The low levels of an electron and 9 charges in a centred square antiprism

Centre 1 (charge 4) is at (0,0,0); centres 2–5 (charge −0.1) are at height z = 2.4, 3.2 from the z axis, at azimuths 0°, 90°, 180° and 270°; centres 6–9 (charge −0.1) are at height z = −2.4, 3.2 from the z axis, at azimuths 45°, 135°, 225° and 315°. They are held fixed. An electron in ℝ³, at distances r₁, …, r₉ from them, has H = −½Δ − 4/r₁ + 0.1/r₂ + … + 0.1/r₉ in atomic units. Which levels lie below −0.5, and in what order?

Bounds are rounded outwards (lower ones down, upper ones up). Gaps come from the printed bounds.

The point group D₄d makes the sites within {2–9} equivalent. Its 7 symmetry sectors are named here by a function that belongs to each, about the centroid, (s) being the invariant one and φ the azimuth; (x,y), (xy) and (xz) are 2-fold. The second level of (s) is called 2(s). One s orbital on each of the 9 sites spans 2×(s), (x,y), (z), (xy) and (xz), and the 27 p orbitals span 2×(s), 4×(x,y), 3×(z), 3×(xy), 3×(xz), (sin 4φ) and (z sin 4φ).

Charge 4 alone has shells at −8, −2 and −8/9, and the others add 0.200 at its site. First-order perturbation theory within each shell is uncertified, and its states, described in brackets, needn't resemble the true ones. Matched to each sector's levels by rank, it puts 1(s) (1s) near −7.800, 1(x,y) (2p) near −1.800, 2(s) (2s) near −1.800, 1(z) (2p) near −1.800, 3(s) (mostly 3s) near −0.6984, 2(x,y) (3p) near −0.6958, 4(s) (mostly 3d) near −0.6950, 1(xy) (3d) near −0.6932, 2(z) (3p) near −0.6932 and 1(xz) (3d) near −0.6870.

By Birman–Schwinger, the levels below −(1)²/2 are as many as the eigenvalues above 1 of Σ ZᵢPᵢₙ/n, where Zᵢ is site i's charge and Pᵢₙ projects on its shell n of Sturmians (hydrogen orbitals with exponent 1) in the inner product of −½Δ + 0.5. Past shell N, 0 ≤ 1/n ≤ 1/(N+1). The count is largest with 1/(N+1) for the charge 4 and 0 for the negative ones, and smallest the other way round. The larger count is finite once 4/(N+1) < 1, from N = 4 on. Interval arithmetic gives these numbers of levels in each sector, and of states in all:
N | (s) | (x,y) | (z) | (xy) | (xz) | others | states | time
2 | ≥2 | ≥1 | ≥1 | ≥0 | ≥0 | ≥0 | ≥5 | 7 ms
3 | ≥4 | ≥2 | ≥2 | ≥1 | ≥1 | ≥0 | ≥14 | 10 ms
4 | 4 | 2 | 2 | 1 | 1 | 0 | 14 | 20 ms
So exactly 14 states, not counting spin, lie below −0.5.

Moving the exponent from 1 until a count changes encloses each level E.
level | N=4 (0.1 s) | N=8 (0.4 s) | N=11 (2.8 s) | functions | last gap/(−E)
1(s) | [−8.00, −7.37] | [−7.99, −7.64] | [−7.92, −7.71] | 338 | 3%
2(s) | [−1.93, −1.66] | [−1.834, −1.741] | [−1.830, −1.763] | 338 | 4%
3(s) | [−0.818, −0.654] | [−0.721, −0.690] | [−0.709, −0.694] | 338 | 2%
4(s) | [−0.781, −0.629] | [−0.711, −0.667] | [−0.704, −0.677] | 338 | 4%
1(x,y) | [−1.98, −1.68] | [−1.865, −1.775] | [−1.828, −1.789] | 569 | 2%
2(x,y) | [−0.772, −0.630] | [−0.730, −0.675] | [−0.718, −0.686] | 569 | 5%
1(z) | [−1.98, −1.68] | [−1.864, −1.774] | [−1.828, −1.789] | 334 | 2%
2(z) | [−0.770, −0.627] | [−0.728, −0.672] | [−0.716, −0.683] | 334 | 5%
1(xy) | [−0.817, −0.650] | [−0.719, −0.687] | [−0.7017, −0.6918] | 567 | 1%
1(xz) | [−0.810, −0.642] | [−0.713, −0.681] | [−0.696, −0.685] | 568 | 2%
Of 37 pairs of levels in different sectors, these columns order 20, 20 and 20. N = 11 proves 1(s) < (2(s), 1(x,y), 1(z), not fully ordered) < (2(x,y), 2(z), 3(s), 4(s), 1(xy), 1(xz), not fully ordered).

The counts are also what Lehmann's method needs. If (H−λ)(H+0.5) is negative on the span of m independent trial functions of a sector, the top m of its counted levels lie above λ. With Ritz's upper bounds, even-tempered s, p, d and f Gaussians of that symmetry give
1(s) in [−7.80033, −7.79998], 2(s) in [−1.80033, −1.79999], 3(s) in [−0.70023, −0.69937] and 4(s) in [−0.69643, −0.69564] (150 functions, 18 s);
1(x,y) in [−1.80033, −1.80018] and 2(x,y) in [−0.69718, −0.69676] (171 functions, 81 s);
1(z) in [−1.79977, −1.79962] and 2(z) in [−0.69459, −0.69415] (126 functions, 17 s);
1(xy) in [−0.69438, −0.69372] (165 functions, 82 s);
1(xz) in [−0.68800, −0.68741] (165 functions, 82 s).
Taking the better of each pair of bounds, 1(s) < (2(s), 1(x,y), overlapping) < 1(z) < 3(s) < 2(x,y) < 4(s) < (2(z), 1(xy), overlapping) < 1(xz).

Among the pairs of levels in different sectors that the first-order estimate orders, these bounds confirm 33 and reverse none.

With all lengths times 1.5, N = 11 gives 1(s) in [−8.00, −7.73], 1(x,y) in [−1.920, −1.843], 2(s) in [−1.889, −1.820], 1(z) in [−1.919, −1.843], 3(s) in [−0.776, −0.751], 2(x,y) in [−0.781, −0.737], 4(s) in [−0.766, −0.731], 2(z) in [−0.780, −0.736], 1(xy) in [−0.776, −0.750] and 1(xz) in [−0.775, −0.749]. These enclosures don't show that any pair changes order.